TE gap above band 1 of a hexagonal photonic crystal of round holes, with plane group p6mm

Light in the plane of an infinite crystal obeys −∇·(∇H/ε) = (2πν)² H, for the field perpendicular to the plane, where ν is 1 over the vacuum wavelength. The cell is spanned by two unit vectors 120° apart. With centres in fractional coordinates, ε = 2 in a disc of radius 0.39 centred at (0, 0); and ε = 16 elsewhere. Bound max ν₁(k) and min ν₂(k) over the Brillouin zone.

Bounds, including that on |k|, are rounded outwards (lower ones down, upper ones up). So are the percentages that bound gap/midgap, which come from the printed bounds on ν.

Wave vectors are listed in the reciprocal basis, so exp(2πi G·r) is periodic for integers G = (h, j), and |G|² = (4/3)[h² + hj + j²]. The discs fill f = π×0.39²/(√3/2) ≈ 0.5518 of the cell. So 1/ε has mean 0.3039 and Fourier coefficients (7/16) × f F S, where F = 2J₁(x)/x at x = 2π|G| × radius, and S is the mean of exp(−2πi G·r) over the centres. These are the first few, with each entry calculated from unrounded values:

G | G² | x | F | S | coefficient
(1, 0) | 4/3 | 2.83 | 0.283 | 1 | 0.0682
(1, 1) | 4 | 4.90 | −0.128 | 1 | −0.0310
(2, 0) | 16/3 | 5.66 | −0.116 | 1 | −0.0280
(2, 1) | 28/3 | 7.49 | 0.035 | 1 | 0.0085
(3, 0) | 12 | 8.49 | 0.064 | 1 | 0.0155
(2, 2) | 16 | 9.80 | 0.019 | 1 | 0.0046
(3, 1) | 52/3 | 10.20 | −0.001 | 1 | −0.0003

Write [g] for a function's matrix in the kept plane waves. Ritz's method, with [1/ε], gives upper bounds. By Cauchy–Schwarz, multiplication by a positive g is at least the operator that is [1/g]⁻¹ on those waves and 0 on the rest. Apply that to g = 1/ε − 1/c, with a constant c > 16. The omitted waves then decouple and see ε = c. So replacing [1/ε] by 1/c + [1/g]⁻¹ gives lower bounds, so long as each omitted wave has |k + G|² ≥ cν².

For example, at k = (1/2, 0) keep the two waves with |k + G|² = 1/3, the next having 1. The better standing wave puts 0.5518 − 0.1559 of its squared gradient in the discs, so ν₁² ≤ (1/3)×(0.3959/2 + 0.6041/16), or ν₁ ≤ 0.281. For ν = 0.166, c ≈ 36.29, and the replacement's smaller eigenvalue is 1/c + 1/(0.3959×2.1167 + 0.6041×28.617) ≈ 0.08273, at least ν²/|k|² ≈ 0.08267. So ν₁ ≥ 0.166 there.

Symmetry and time reversal leave 1/12 of the zone, a triangle with corners Γ = (0, 0), M = (1/2, 0) and K = (1/3, 1/3). There |k| ≤ 0.667, so c = (least omitted |G| − 0.667)²/0.42², rounded down, serves up to ν = 0.42. The usual inverse rule, [ε]⁻¹, is the limit c → ∞, which has no such guarantee. Where a coarse search puts the edges:

waves | next G² | c | ν₁ at K | ν₂ at M | ν₂ by the inverse rule | time
19 | 28/3 | 32.3 | [0.198, 0.249] | [0.283, 0.343] | 0.298 | 5 ms
61 | 76/3 | 108 | [0.203, 0.217] | [0.298, 0.325] | 0.299 | 10 ms
199 | 76 | 367 | [0.2042, 0.2108] | [0.301, 0.315] | 0.302 | 56 ms
595 | 676/3 | 1166 | [0.2044, 0.2080] | [0.3026, 0.3100] | 0.303 | 0.7 s

With 595 waves, the symmetry points and corners have:

k | vacuum ν² | ν₁ | ν₂
Γ | 0, 4/3 (×6) | [0.000, 0.001] | [0.394, 0.406]
M | 1/3 (×2) | [0.184, 0.189] | [0.302, 0.310]
K | 4/9 (×3) | [0.204, 0.208] | [0.322, 0.331]

The quadratic form is convex in k. So on a triangle, the top Ritz value in the centre's lowest state is greatest at a corner, and bounds ν₁ from above. Five triangles give ν₁ ≤ 0.245:

corners | its ν there
Γ, (1/4, 0), (1/6, 1/6) | 0.079, 0.123, 0.145
(1/6, 1/6), (1/3, 1/12), (1/4, 1/4) | 0.141, 0.173, 0.193
(1/4, 0), M, (1/6, 1/6) | 0.127, 0.232, 0.148
(1/4, 1/4), (1/3, 1/12), K | 0.189, 0.188, 0.238
(1/3, 1/12), M, K | 0.187, 0.206, 0.245

For ν₂, take the lower-bound form, replace it by its tangent in k at the centre, and add a large penalty, of rank one, on its own lowest state there. The least eigenvalue is then at most ν₂², and concave in k, so it's least at a corner. Five triangles give ν₂ ≥ 0.283:

corners | its ν there
Γ, (1/4, 0), (1/6, 1/6) | 0.391, 0.363, 0.364
(1/6, 1/6), M, K | 0.351, 0.283, 0.290
(1/4, 0), (1/3, 1/12), (1/6, 1/6) | 0.364, 0.321, 0.367
(1/4, 0), (3/8, 0), (1/3, 1/12) | 0.362, 0.323, 0.324
(3/8, 0), M, (1/3, 1/12) | 0.323, 0.291, 0.324

Now bisect the worst cell repeatedly, each half keeping its parent's bound if that is better.

triangles | max ν₁ ≤ | min ν₂ ≥ | gap/midgap ≥ | time
1 + 1 | 0.280 | 0.247 | not proved | 0.4 s
5 + 5 | 0.245 | 0.283 | 14.3% | 2.1 s
20 + 20 | 0.209 | 0.302 | 36.3% | 8.5 s
80 + 80 | 0.208 | 0.302 | 36.8% | 37 s

So 0.208 < ν < 0.302 has no TE mode. Conversely ν₁ ≥ 0.2044 at K and ν₂ ≤ 0.310 at M, which encloses both edges and limits the ratio to 41.1%. Before rounding, the cutoff's uncertainty in those two levels makes up nearly all of the enclosures' combined width. Those two Ritz states hold 90% and 38% of their electric energy where ε = 16.

TM modes fill this gap: band 2 runs from below 0.201 at K to above 0.307 at Γ and band 3 runs from below 0.292 at K to above 0.341 at Γ.

With 301 waves and other sizes:

radius | max ν₁ | min ν₂
0.33 | [0.184, 0.187] | [0.247, 0.256]
0.37 | [0.196, 0.201] | [0.282, 0.293]
0.41 | [0.215, 0.223] | [0.321, 0.333]
0.45 | [0.249, 0.264] | [0.358, 0.366]

Raising ε anywhere lowers every frequency, so 0.223 < ν < 0.282 stays free of TE modes even if each radius errs independently by up to 0.02.